# Bounds from the two-particle reduced Hamiltonian: 4 electrons in 4 orbitals of germylene with its H2–Ge–H3 angle at 145°

Germylene (GeH₂, SMILES [GeH2]), with its H2–Ge–H3 angle set to 145°. Bond lengths in Å: Ge–H3 1.61. We keep 4 electrons in 4 localized RHF/def2-SVP orbitals, and freeze the other 30. Filled in the mean field: 1 = σ(Ge–H3), 2 = sp(Ge). Empty: 3 = p(Ge), 4 = σ*(Ge–H3).

H = Σ h_pq E_pq + ½ Σ (pq|rs) (E_pq E_rs − δ_qr E_ps), where E_pq = a†_p↑ a_q↑ + a†_p↓ a_q↓. It is defined by these rounded integrals, in units of 10 millihartree, with h_pq = h_qp and (pq|rs) = (qp|rs) = (rs|pq). Any others are zero.
h11 = −162, h22 = −138, h33 = −119, h44 = −108, h12 = −17, h14 = 2, h24 = −9
(11|11) = 53, (11|22) = 28, (11|33) = 30, (11|44) = 47, (22|22) = 44, (22|33) = 34, (22|44) = 31, (33|33) = 36, (33|44) = 31, (44|44) = 46
(12|12) = 1, (13|13) = 2, (14|14) = 12, (23|23) = 6, (24|24) = 3, (34|34) = 2
(11|12) = 3, (11|14) = −8, (11|24) = 5, (22|12) = 1, (22|14) = 4, (33|12) = 2, (33|14) = 4, (33|24) = 1, (44|12) = 2, (44|14) = −8, (44|24) = 3
(12|14) = 1, (12|24) = 2, (13|23) = 2, (13|34) = 2, (14|24) = −1, (23|34) = 2

Proved bounds are rounded outwards, and the gaps between them come from the printed numbers. Means, estimates and other approximate numbers below are rounded one at a time, so a list of them can miss its exact total in the last digit, and one that shows as zero may just be small. The bounds and gains that are used to compare choices come from unrounded coefficients, so a proof with rounded ones can differ from them. Choices that are combined are tuned again together, so their gains do not simply add.

The aim is to bound the lowest energy E of 4 electrons from below, with a proof that diagonalizes only a two-particle matrix.

## A trial state

H is small enough to diagonalize numerically, so we use the ground state and its energy to choose a short trial state, allowing up to nine configurations and 36 determinants in all. For an upper bound, mix these configurations, where |↑↓02⟩ means a†_1↑ a†_2↓ a†_4↑ a†_4↓ acting on the vacuum, and so on:
φ1 = |2200⟩
φ2 = |0202⟩
φ3 = |2020⟩
φ4 = |↑↓02⟩ − |↓↑02⟩
The determinant |2200⟩ has the energy −2·162 − 2·138 + 53 + 44 + 4·28 − 2·1 = −393. By the Slater–Condon rules, the lower triangle of ⟨φi|H + 393|φj⟩ is
φ1: 0
φ2: 12, 109
φ3: 6, 0, 36
φ4: 2, −22, 0, 186
Take ψ = 50 φ1 − 6 φ2 − 8 φ3 − φ4. Then ⟨ψ|H + 393|ψ⟩ = −6050 and ⟨ψ|ψ⟩ = 2602, so E ≤ −393 − 6050/2602 ≤ −395.32.

## Putting every pair in the lowest pair state

Each of N particles belongs to N − 1 pairs, so H is the sum over all pairs of M/(N − 1), where M = h(1) + h(2) + (N − 1) v(1, 2) is Coleman's reduced Hamiltonian for two particles, and v is the repulsion. If M's lowest eigenvalue is m, then M − m is a sum of projectors on pair states, each of which contributes the square of an operator that removes a pair. There are N(N − 1)/2 pairs, so E ≥ N m/2.

Write s12 for the singlet pair state of orbitals 1 and 2, t12 for their triplets, and so on. The diagonal of M is 2 h_pp + (N − 1)(pp|pp) for s_pp, and h_pp + h_qq + (N − 1)((pp|qq) ± (pq|pq)) for s_pq and t_pq. All eigenvalues below include the off-diagonal elements too, and were bounded in exact arithmetic.

With N = 4 electrons, the diagonal is
s11 −165, s12 −213, s13 −185, s14 −93, s22 −144, s23 −137, s24 −144, s33 −130, s34 −128, s44 −78
t12 −219, t13 −197, t14 −165, t23 −173, t24 −162, t34 −140
Its lowest singlet and triplet eigenvalues are at least −225.65 and −220.17, so E ≥ −2·225.65 = −451.3.

The same can be done with the 4 holes. The completely filled state has the energy −123. Holes repel each other as electrons do, and their one-particle matrix is minus the Fock matrix of that state, h′_pq = −h_pq − Σ_r (2 (pq|rr) − (pr|rq)):
h′11 = −86, h′22 = −82, h′33 = −97, h′44 = −139, h′12 = 6, h′14 = 2, h′24 = −3

With N = 4 holes, the diagonal is
s11 −13, s12 −81, s13 −87, s14 −48, s22 −32, s23 −59, s24 −119, s33 −86, s34 −137, s44 −140
t12 −87, t13 −99, t14 −120, t23 −95, t24 −137, t34 −149
Its lowest singlet and triplet eigenvalues are at least −159.48 and −151.1, so E ≥ −123 − 2·159.48 = −441.96.

Holes do better, so go on with holes. The bound is still about 46.6 below the upper bound.

## Limits on how the pairs can be distributed

From now on let s12 and t12 also stand for the mean numbers of hole pairs in those states, and n1 for the mean number of holes in orbital 1. Counting pairs gives 3 n1 = 2 s11 + Σ_q (s1q + t1q), over q ≠ 1. The bound lets all 6 pairs sit in one state, which fermions can't do. None of these quantities can be negative:
- 3 − Σ s, summed over all singlet states, which is half the excess of the total spin squared over its least value.
- 1 − n_p + s_pp, 2 − n_p − n_q + 2 s_pq and 6 − 3 n_p − 3 n_q + 2 t_pq, from squaring the operators that add a pair of holes (the D condition).
- n_p − 2 s_pp, n_p + s_pq − t_pq and 3 n_p − 3 s_pq − t_pq, from squaring the operators that flip a spin in p, or move a particle from p to q without or with a spin matrix (the G condition).
Subtracting any positive multiples of them from H only lowers it, and changes only the diagonal of M and a constant. Subtracting x s_pq or x t_pq lowers that element by 3x, and subtracting x n_p lowers each element by x for each of its particles in p.

Optimizing all 45 quantities together shows that they could raise the bound to about −416.81 (computed, not proved), and we look for a short proof that comes close to that. We add a few quantities at a time, and stop when the rest would close little of the gap to the upper bound.

## Round 1

The bound so far would be reached by about these numbers of pairs, after sharing out any under 0.1 among the rest:
s11 = 0.21, s12 = 0.14, s14 = 0.27, s24 = 0.51, s44 = 4.87
They imply n ≈ (0.28, 0.22, 0.00, 3.51), against (0.03, 0.05, 1.95, 1.97) in ψ. That puts more than two holes in orbital 4. By itself a quantity can help only if it is negative for these numbers, and it can be used most heavily if it is nearly zero in ψ. Each table has a selection of the quantities not yet subtracted. Of those that are clearly negative, it has up to seven that are most negative compared with their effect on M, and any with Σ s. Of those that are clearly positive, it has the one that is smallest in ψ. The last column is what each quantity would add alone, with the best multiples (computed, not proved).

| quantity | for these numbers | in ψ | gain |
| --- | --- | --- | --- |
| 3 − Σ s | −3.00 | 0.00 | 8.4 |
| n4 − 2 s44 | −6.23 | 0.00 | 12.6 |
| n1 + s13 − t13 | 0.28 | 0.00 | 0.0 |
| 2 − n1 − n4 + 2 s14 | −1.24 | 0.00 | 6.3 |
| 6 − 3 n1 − 3 n4 + 2 t14 | −5.35 | 0.00 | 16.4 |
| 6 − 3 n2 − 3 n4 + 2 t24 | −5.17 | 0.09 | 12.3 |
| 2 − n3 − n4 + 2 s34 | −1.51 | 0.00 | 4.2 |
| 6 − 3 n3 − 3 n4 + 2 t34 | −4.52 | 0.00 | 7.1 |

Optimizing these together, and leaving out those that add little, leads us to subtract
2.1(2 − n1 − n4 + 2 s14) + 3(6 − 3 n1 − 3 n4 + 2 t14) + 1.3(2 − n3 − n4 + 2 s34)

This leaves the constant 24.8 to pay, and the diagonal of M becomes
s11 9.2, s12 −69.9, s13 −74.6, s14 −37.1, s22 −32, s23 −57.7, s24 −106.6, s33 −83.4, s34 −131.1, s44 −115.2
t12 −75.9, t13 −86.6, t14 −114.5, t23 −93.7, t24 −124.6, t34 −135.3
Its lowest singlet and triplet eigenvalues are at least −137.66 and −137.67, so E ≥ −123 − 2·137.67 − 24.8 = −423.14.

## Round 2

The bound so far would be reached by about these numbers of pairs, after sharing out any under 0.1 among the rest:
s34 = 0.95, s44 = 0.14, t13 = 0.14, t23 = 0.12, t34 = 4.65
They imply n ≈ (0.05, 0.04, 1.95, 1.96).

| quantity | for these numbers | in ψ | gain |
| --- | --- | --- | --- |
| 3 − Σ s | 1.91 | 0.00 | 0.0 |
| 1 − n3 + s33 | −0.95 | 0.02 | 2.0 |
| 1 − n4 + s44 | −0.82 | 0.01 | 5.6 |
| n1 + s13 − t13 | −0.09 | 0.00 | 0.0 |
| n3 + s34 − t34 | −1.75 | 0.03 | 2.1 |
| 3 n3 − 3 s34 − t34 | −1.64 | 0.09 | 5.3 |
| n4 + s34 − t34 | −1.74 | 0.05 | 1.6 |
| 3 n4 − 3 s34 − t34 | −1.62 | 0.15 | 0.6 |

Optimizing these together with the ones subtracted earlier, and leaving out those that add little, leads us to subtract, in all,
6(1 − n4 + s44) + 9.1(2 − n1 − n4 + 2 s14) + 4.9(6 − 3 n1 − 3 n4 + 2 t14) + 5.5(2 − n3 − n4 + 2 s34) + 3.9(3 n3 − 3 s34 − t34)

This leaves the constant 64.6 to pay, and the diagonal of M becomes
s11 34.6, s12 −57.2, s13 −69.4, s14 −43.5, s22 −32, s23 −65.2, s24 −83.7, s33 −98.4, s34 −105.8, s44 −87.4
t12 −63.2, t13 −81.4, t14 −90.3, t23 −101.2, t24 −101.7, t34 −108.2
Its lowest singlet and triplet eigenvalues are at least −114.72 and −114.72, so E ≥ −123 − 2·114.72 − 64.6 = −417.04.

## Where the slack is

As we saw, all the quantities together give about −416.81. They only change the diagonal of M. The full D, Q and G conditions, whose squares also mix different orbitals, would give about −395.80 with the same limit on the spin (both computed, not proved).

The lower bound is at most 21.72 below the upper bound. Evaluating each nonnegative part in ψ shows where that slack lies.

| part | slack |
| --- | --- |
| 6(1 − n4 + s44) | 0.09 |
| 9.1(2 − n1 − n4 + 2 s14) | 0.01 |
| 4.9(6 − 3 n1 − 3 n4 + 2 t14) | 0.01 |
| 5.5(2 − n3 − n4 + 2 s34) | 0.00 |
| 3.9(3 n3 − 3 s34 − t34) | 0.34 |
| the pairs above the lowest eigenvalue of M | 21.27 |

## Result

So −417.04 ≤ E ≤ −395.32 is proved for this Hamiltonian. The window is 21.72 wide (about 217 millihartree). Diagonalizing in floating point gives E ≈ −395.51, which isn't part of the proof.

# The same method for 4 electrons in 4 orbitals of germylene with its H2–Ge–H3 angle at 180°

Germylene (GeH₂, SMILES [GeH2]), with its H2–Ge–H3 angle set to 180°. It lies along y. Bond lengths in Å: Ge–H3 1.61. We keep 4 electrons in 4 localized RHF/def2-SVP orbitals, and freeze the other 30. Filled in the mean field: 1 = σ(Ge–H3), 2 = pz(Ge). Empty: 3 = px(Ge), 4 = σ*(Ge–H3).

H = Σ h_pq E_pq + ½ Σ (pq|rs) (E_pq E_rs − δ_qr E_ps), where E_pq = a†_p↑ a_q↑ + a†_p↓ a_q↓. It is defined by these rounded integrals, in units of 10 millihartree, with h_pq = h_qp and (pq|rs) = (qp|rs) = (rs|pq). Any others are zero.
h11 = −169, h22 = −114, h33 = −117, h44 = −112, h14 = −1
(11|11) = 51, (11|22) = 31, (11|33) = 32, (11|44) = 50, (22|22) = 34, (22|33) = 31, (22|44) = 30, (33|33) = 36, (33|44) = 31, (44|44) = 53
(12|12) = 3, (13|13) = 3, (14|14) = 12, (23|23) = 2, (24|24) = 2, (34|34) = 2
(11|14) = −5, (22|14) = 4, (33|14) = 5, (44|14) = −9
(12|24) = 2, (13|34) = 2

The aim is to bound the lowest energy E of 4 electrons from below, with a proof that diagonalizes only a two-particle matrix.

## A trial state

H is small enough to diagonalize numerically, so we use the ground state and its energy to choose a short trial state, allowing up to nine configurations and 36 determinants in all. For an upper bound, mix these configurations, where |2↑↑0⟩ means a†_1↑ a†_1↓ a†_2↑ a†_3↑ acting on the vacuum, and so on:
φ1 = |2↑↑0⟩
φ2 = |0↑↑2⟩
φ3 = 2|↑↑↑↓⟩ − |↑↑↓↑⟩ − |↑↓↑↑⟩
The determinant |2↑↑0⟩ has the energy −2·169 − 114 − 117 + 51 + 2·31 + 2·32 + 31 − 3 − 3 − 2 = −369. By the Slater–Condon rules, the lower triangle of ⟨φi|H + 369|φj⟩ is
φ1: 0
φ2: 12, 114
φ3: 10, −14, 318
Take ψ = 50 φ1 − 5 φ2 − 2 φ3. Then ⟨ψ|H + 369|ψ⟩ = −4158 and ⟨ψ|ψ⟩ = 2549, so E ≤ −369 − 4158/2549 ≤ −370.63.

## Putting every pair in the lowest pair state

All eigenvalues below include the off-diagonal elements too, and were bounded in exact arithmetic.

With N = 4 electrons, the diagonal is
s11 −185, s12 −181, s13 −181, s14 −95, s22 −126, s23 −132, s24 −130, s33 −126, s34 −130, s44 −65
t12 −199, t13 −199, t14 −167, t23 −144, t24 −142, t34 −142
Its lowest singlet and triplet eigenvalues are at least −198.3 and −200.11, so E ≥ −2·200.11 = −400.22.

The same can be done with the 4 holes. The completely filled state has the energy −78. Holes repel each other as electrons do, and their one-particle matrix is minus the Fock matrix of that state, h′_pq = −h_pq − Σ_r (2 (pq|rr) − (pr|rq)):
h′11 = −90, h′22 = −97, h′33 = −100, h′44 = −147, h′14 = 1

With N = 4 holes, the diagonal is
s11 −27, s12 −85, s13 −85, s14 −51, s22 −92, s23 −98, s24 −148, s33 −92, s34 −148, s44 −135
t12 −103, t13 −103, t14 −123, t23 −110, t24 −160, t34 −160
Its lowest singlet and triplet eigenvalues are at least −155.91 and −161.71, so E ≥ −78 − 2·161.71 = −401.42.

Electrons do better, so go on with electrons. The bound is still about 29.6 below the upper bound.

## Limits on how the pairs can be distributed

From now on let s12 and t12 also stand for the mean numbers of electron pairs in those states, and n1 for the mean number of electrons in orbital 1. Counting pairs gives 3 n1 = 2 s11 + Σ_q (s1q + t1q), over q ≠ 1. None of these quantities can be negative:
- 3 − Σ s, summed over all singlet states, which is half the excess of the total spin squared over its least value.
- 1 − n_p + s_pp, 2 − n_p − n_q + 2 s_pq and 6 − 3 n_p − 3 n_q + 2 t_pq, from squaring the operators that add a pair of electrons (the Q condition).
- n_p − 2 s_pp, n_p + s_pq − t_pq and 3 n_p − 3 s_pq − t_pq, from squaring the operators that flip a spin in p, or move a particle from p to q without or with a spin matrix (the G condition).
Subtracting x s_pq or x t_pq lowers that element by 3x, and subtracting x n_p lowers each element by x for each of its particles in p.

Optimizing all 45 quantities together shows that they could raise the bound to about −378.39 (computed, not proved), and we look for a short proof that comes close to that.

## Round 1

The bound so far would be reached by about these numbers of pairs, after sharing out any under 0.1 among the rest:
t13 = 5.89, t34 = 0.11
They imply n ≈ (1.96, 0.00, 2.00, 0.04), against (1.97, 1.00, 1.00, 0.03) in ψ. The last column is what each quantity would add alone, with the best multiples (computed, not proved).

| quantity | for these numbers | in ψ | gain |
| --- | --- | --- | --- |
| 1 − n1 + s11 | −0.96 | 0.01 | 0.9 |
| 1 − n2 + s22 | 1.00 | 0.00 | 0.0 |
| 1 − n3 + s33 | −1.00 | 0.00 | 0.7 |
| 2 − n1 − n3 + 2 s13 | −1.96 | 0.01 | 1.3 |
| n1 + s13 − t13 | −3.93 | 0.98 | 0.9 |
| n3 + s13 − t13 | −3.89 | 0.01 | 1.3 |
| n4 + s34 − t34 | −0.07 | 0.02 | 0.6 |

Optimizing these together, and leaving out those that add little, leads us to subtract
0.8(1 − n1 + s11) + 1.5(1 − n2 + s22) + 2.2(2 − n1 − n3 + 2 s13)

This leaves the constant 6.7 to pay, and the diagonal of M becomes
s11 −181.4, s12 −176.5, s13 −189, s14 −92, s22 −127.5, s23 −128.3, s24 −128.5, s33 −121.6, s34 −127.8, s44 −65
t12 −194.5, t13 −193.8, t14 −164, t23 −140.3, t24 −140.5, t34 −139.8
Its lowest singlet and triplet eigenvalues are at least −194.96 and −194.97, so E ≥ −2·194.97 − 6.7 = −396.64.

## Round 2

The bound so far would be reached by about these numbers of pairs, after sharing out any under 0.1 among the rest:
s11 = 1.46, s13 = 0.47, t12 = 3.11, t13 = 0.96
They imply n ≈ (2.49, 1.04, 0.48, 0.00).

| quantity | for these numbers | in ψ | gain |
| --- | --- | --- | --- |
| 1 − n3 + s33 | 0.52 | 0.00 | 0.0 |
| 2 − n1 − n2 + 2 s12 | −1.52 | 0.01 | 2.5 |
| n1 + s12 − t12 | −0.62 | 0.98 | 0.3 |
| n2 + s12 − t12 | −2.07 | 0.01 | 1.5 |
| 6 − 3 n1 − 3 n3 + 2 t13 | −0.97 | 0.05 | 0.6 |
| 3 n3 − 3 s13 − t13 | −0.94 | 0.05 | 5.7 |
| 2 − n1 − n4 + 2 s14 | −0.49 | 0.01 | 3.3 |
| 6 − 3 n1 − 3 n4 + 2 t14 | −1.46 | 0.01 | 14.3 |

Optimizing these together with the ones subtracted earlier, and leaving out those that add little, leads us to subtract, in all,
18.6(1 − n1 + s11) + 2.3(2 − n1 − n2 + 2 s12) + 1.9(2 − n1 − n3 + 2 s13) + 2.4(2 − n1 − n4 + 2 s14) + 11.3(6 − 3 n1 − 3 n4 + 2 t14)

This leaves the constant 99.6 to pay, and the diagonal of M becomes
s11 −122.6, s12 −133.4, s13 −131.4, s14 −14, s22 −121.4, s23 −127.8, s24 −91.4, s33 −122.2, s34 −91.8, s44 7.6
t12 −137.6, t13 −138, t14 −139.4, t23 −139.8, t24 −103.4, t34 −103.8
Its lowest singlet and triplet eigenvalues are at least −139.78 and −139.8, so E ≥ −2·139.8 − 99.6 = −379.2.

## Where the slack is

As we saw, all the quantities together give about −378.39. They only change the diagonal of M. The full D, Q and G conditions, whose squares also mix different orbitals, would give about −370.86 with the same limit on the spin (both computed, not proved).

The lower bound is at most 8.57 below the upper bound.

| part | slack |
| --- | --- |
| 18.6(1 − n1 + s11) | 0.18 |
| 2.3(2 − n1 − n2 + 2 s12) | 0.03 |
| 1.9(2 − n1 − n3 + 2 s13) | 0.02 |
| 2.4(2 − n1 − n4 + 2 s14) | 0.02 |
| 11.3(6 − 3 n1 − 3 n4 + 2 t14) | 0.14 |
| the pairs above the lowest eigenvalue of M | 8.18 |

## Result

So −379.20 ≤ E ≤ −370.63 is proved for this Hamiltonian. The window is 8.57 wide (about 86 millihartree). Diagonalizing in floating point gives E ≈ −370.70, which isn't part of the proof.

# The same method for 7 electrons in 6 orbitals of Mn(NH₂)F₂⁺ with its Mn–N bond stretched to 4.00 Å

Mn(NH₂)F₂⁺, trigonal planar at the metal, with its Mn–N bond stretched from 1.84 to 4.00 Å. Its heavy atoms lie in the yz plane. We keep 7 electrons in 6 localized ROHF/def2-SVP orbitals of the quartet, and freeze the other 44. Filled in the mean field: 1 = dxz(Mn), 2 = p(F6). Half filled: 3 = dxy(Mn), 4 = d(Mn), 5 = py(N). Empty: 6 = sd(Mn).

H = Σ h_pq E_pq + ½ Σ (pq|rs) (E_pq E_rs − δ_qr E_ps), where E_pq = a†_p↑ a_q↑ + a†_p↓ a_q↓. It is defined by these rounded integrals, in units of 10 millihartree, with h_pq = h_qp and (pq|rs) = (qp|rs) = (rs|pq). Any others are zero.
h11 = −427, h22 = −302, h33 = −425, h44 = −420, h55 = −139, h66 = −367, h13 = 1, h24 = 19, h26 = 3, h46 = 9
(11|11) = 90, (11|22) = 30, (11|33) = 83, (11|44) = 82, (11|55) = 13, (11|66) = 69, (22|22) = 83, (22|33) = 32, (22|44) = 32, (22|55) = 10, (22|66) = 28, (33|33) = 89, (33|44) = 81, (33|55) = 13, (33|66) = 69, (44|44) = 88, (44|55) = 13, (44|66) = 66, (55|55) = 68, (55|66) = 13, (66|66) = 61
(13|13) = 4, (14|14) = 3, (16|16) = 2, (24|24) = 2, (34|34) = 4, (36|36) = 2, (46|46) = 3
(11|24) = −7, (11|26) = −1, (11|46) = −4, (22|24) = 7, (22|26) = 1, (33|24) = −6, (33|26) = −1, (33|46) = −1, (44|24) = −7, (44|26) = −1, (44|46) = −3, (66|24) = −5, (66|26) = −1, (66|46) = −2
(14|16) = 1, (34|36) = −1

The aim is to bound the lowest energy E of 7 electrons from below, with a proof that diagonalizes only a two-particle matrix.

## A trial state

H is small enough to diagonalize numerically, so we use the ground state and its energy to choose a short trial state, allowing up to nine configurations and 36 determinants in all. For an upper bound, mix these configurations, where |↑2↑↑↑↑⟩ means a†_1↑ a†_2↑ a†_2↓ a†_3↑ a†_4↑ a†_5↑ a†_6↑ acting on the vacuum, and so on:
φ1 = |↑2↑↑↑↑⟩
φ2 = |↑↑↑2↑↑⟩
The determinant |↑2↑↑↑↑⟩ has the energy −427 − 2·302 − 425 − 420 − 139 − 367 + 83 + 2·30 + 83 + 82 + 13 + 69 + 2·32 + 2·32 + 2·10 + 2·28 + 81 + 13 + 69 + 13 + 66 + 13 − 4 − 3 − 2 − 2 − 4 − 2 − 3 = −1553. By the Slater–Condon rules, the lower triangle of ⟨φi|H + 1553|φj⟩ is
φ1: 0
φ2: 1, 29
Take ψ = 20 φ1 − φ2. Then ⟨ψ|H + 1553|ψ⟩ = −11 and ⟨ψ|ψ⟩ = 401, so E ≤ −1553 − 11/401 ≤ −1553.02.

## Putting every pair in the lowest pair state

All eigenvalues below include the off-diagonal elements too, and were bounded in exact arithmetic.

With N = 7 electrons, the diagonal is
s11 −314, s12 −549, s13 −330, s14 −337, s15 −488, s16 −368, s22 −106, s23 −535, s24 −518, s25 −381, s26 −501, s33 −316, s34 −335, s35 −486, s36 −366, s44 −312, s45 −481, s46 −373, s55 130, s56 −428, s66 −368
t12 −549, t13 −378, t14 −373, t15 −488, t16 −392, t23 −535, t24 −542, t25 −381, t26 −501, t34 −383, t35 −486, t36 −390, t45 −481, t46 −409, t56 −428
Its lowest singlet and triplet eigenvalues are at least −551.62 and −552.23, so E ≥ −3.5·552.23 = −1932.805.

The same can be done with the 5 holes. The completely filled state has the energy −1185. Holes repel each other as electrons do, and their one-particle matrix is minus the Fock matrix of that state, h′_pq = −h_pq − Σ_r (2 (pq|rr) − (pr|rq)):
h′11 = −208, h′22 = −43, h′33 = −210, h′44 = −204, h′55 = −53, h′66 = −177, h′13 = −1, h′24 = 17, h′26 = 3, h′46 = 6

With N = 5 holes, the diagonal is
s11 −56, s12 −131, s13 −70, s14 −72, s15 −209, s16 −101, s22 246, s23 −125, s24 −111, s25 −56, s26 −108, s33 −64, s34 −74, s35 −211, s36 −103, s44 −56, s45 −205, s46 −105, s55 166, s56 −178, s66 −110
t12 −131, t13 −102, t14 −96, t15 −209, t16 −117, t23 −125, t24 −127, t25 −56, t26 −108, t34 −106, t35 −211, t36 −119, t45 −205, t46 −129, t56 −178
Its lowest singlet and triplet eigenvalues are at least −211.42 and −211.42, so E ≥ −1185 − 2.5·211.42 = −1713.55.

Holes do better, so go on with holes. The bound is still about 160.5 below the upper bound.

## Limits on how the pairs can be distributed

From now on let s12 and t12 also stand for the mean numbers of hole pairs in those states, and n1 for the mean number of holes in orbital 1. Counting pairs gives 4 n1 = 2 s11 + Σ_q (s1q + t1q), over q ≠ 1. The bound lets all 10 pairs sit in one state, which fermions can't do. None of these quantities can be negative:
- 4 − Σ s, summed over all singlet states, which is half the excess of the total spin squared over its least value.
- 1 − n_p + s_pp, 2 − n_p − n_q + 2 s_pq and 6 − 3 n_p − 3 n_q + 2 t_pq, from squaring the operators that add a pair of holes (the D condition).
- n_p − 2 s_pp, n_p + s_pq − t_pq and 3 n_p − 3 s_pq − t_pq, from squaring the operators that flip a spin in p, or move a particle from p to q without or with a spin matrix (the G condition).
Subtracting x s_pq or x t_pq lowers that element by 4x, and subtracting x n_p lowers each element by x for each of its particles in p.

Optimizing all 103 quantities together shows that they could raise the bound to about −1592.95 (computed, not proved), and we look for a short proof that comes close to that.

## Round 1

The bound so far would be reached by about these numbers of pairs, after sharing out any under 0.1 among the rest:
s15 = 0.73, s35 = 4.27, t15 = 0.73, t35 = 4.27
They imply n ≈ (0.37, 0.00, 2.14, 0.00, 2.50, 0.00), against (1.00, 0.00, 1.00, 1.00, 1.00, 1.00) in ψ. That puts more than two holes in orbitals 3 and 5. The last column is what each quantity would add alone, with the best multiples (computed, not proved).

| quantity | for these numbers | in ψ | gain |
| --- | --- | --- | --- |
| 4 − Σ s | −1.00 | 4.00 | 0.0 |
| 1 − n1 + s11 | 0.64 | 0.00 | 0.0 |
| 1 − n3 + s33 | −1.14 | 0.00 | 1.6 |
| 1 − n5 + s55 | −1.50 | 0.00 | 113.3 |
| 6 − 3 n1 − 3 n3 + 2 t13 | −1.50 | 2.00 | 1.7 |
| 6 − 3 n2 − 3 n5 + 2 t25 | −1.50 | 3.00 | 31.6 |
| 3 n3 − 3 s35 − t35 | −10.68 | 2.00 | 5.9 |
| 3 n5 − 3 s35 − t35 | −9.58 | 2.00 | 0.1 |

Optimizing these together, and leaving out those that add little, leads us to subtract
75.6(1 − n5 + s55)

This leaves the constant 75.6 to pay, and the diagonal of M becomes
s11 −56, s12 −131, s13 −70, s14 −72, s15 −133.4, s16 −101, s22 246, s23 −125, s24 −111, s25 19.6, s26 −108, s33 −64, s34 −74, s35 −135.4, s36 −103, s44 −56, s45 −129.4, s46 −105, s55 14.8, s56 −102.4, s66 −110
t12 −131, t13 −102, t14 −96, t15 −133.4, t16 −117, t23 −125, t24 −127, t25 19.6, t26 −108, t34 −106, t35 −135.4, t36 −119, t45 −129.4, t46 −129, t56 −102.4
Its lowest singlet and triplet eigenvalues are at least −135.82 and −135.87, so E ≥ −1185 − 2.5·135.87 − 75.6 = −1600.275.

## Round 2

The bound so far would be reached by about these numbers of pairs, after sharing out any under 0.1 among the rest:
s15 = 0.29, s35 = 1.71, t12 = 4.66, t14 = 0.74, t15 = 0.3, t16 = 0.57, t35 = 1.73
They imply n ≈ (1.64, 1.17, 0.86, 0.19, 1.01, 0.14).

| quantity | for these numbers | in ψ | gain |
| --- | --- | --- | --- |
| 1 − n1 + s11 | −0.64 | 0.00 | 2.7 |
| 1 − n3 + s33 | 0.14 | 0.00 | 0.0 |
| n1 + s12 − t12 | −3.02 | 1.00 | 1.1 |
| n2 + s12 − t12 | −3.50 | 0.00 | 1.3 |
| 6 − 3 n1 − 3 n3 + 2 t13 | −1.50 | 2.00 | 1.7 |
| 6 − 3 n1 − 3 n5 + 2 t15 | −1.34 | 2.00 | 0.1 |
| 3 n3 − 3 s35 − t35 | −4.28 | 2.00 | 1.1 |
| 3 n5 − 3 s35 − t35 | −3.84 | 2.00 | 0.0 |

Optimizing these together with the ones subtracted earlier, and leaving out those that add little, leads us to subtract, in all,
4.7(1 − n1 + s11) + 2(1 − n3 + s33) + 77.2(1 − n5 + s55) + 0.4(n1 + s12 − t12) + 1.3(3 n3 − 3 s35 − t35)

This leaves the constant 83.9 to pay, and the diagonal of M becomes
s11 −66.2, s12 −128.3, s13 −67.6, s14 −67.7, s15 −127.5, s16 −96.7, s22 246, s23 −126.9, s24 −111, s25 21.2, s26 −108, s33 −75.8, s34 −75.9, s35 −120.1, s36 −104.9, s44 −56, s45 −127.8, s46 −105, s55 11.6, s56 −100.8, s66 −110
t12 −125.1, t13 −99.6, t14 −91.7, t15 −127.5, t16 −112.7, t23 −126.9, t24 −127, t25 21.2, t26 −108, t34 −107.9, t35 −130.5, t36 −120.9, t45 −127.8, t46 −129, t56 −100.8
Its lowest singlet and triplet eigenvalues are at least −130.78 and −130.83, so E ≥ −1185 − 2.5·130.83 − 83.9 = −1595.975.

## Where the slack is

As we saw, all the quantities together give about −1592.95. They only change the diagonal of M. The full D, Q and G conditions, whose squares also mix different orbitals, would give about −1553.11 with the same limit on the spin (both computed, not proved).

The lower bound is at most 42.96 below the upper bound.

| part | slack |
| --- | --- |
| 4.7(1 − n1 + s11) | 0.00 |
| 2(1 − n3 + s33) | 0.00 |
| 77.2(1 − n5 + s55) | 0.00 |
| 0.4(n1 + s12 − t12) | 0.40 |
| 1.3(3 n3 − 3 s35 − t35) | 2.60 |
| the pairs above the lowest eigenvalue of M | 39.95 |
| rounding of the total and of the rows above | 0.01 |

## Result

So, rounding outwards, −1595.98 ≤ E ≤ −1553.02 is proved for this Hamiltonian. The window is 42.96 wide (about 430 millihartree). Diagonalizing in floating point gives E ≈ −1553.03, which isn't part of the proof.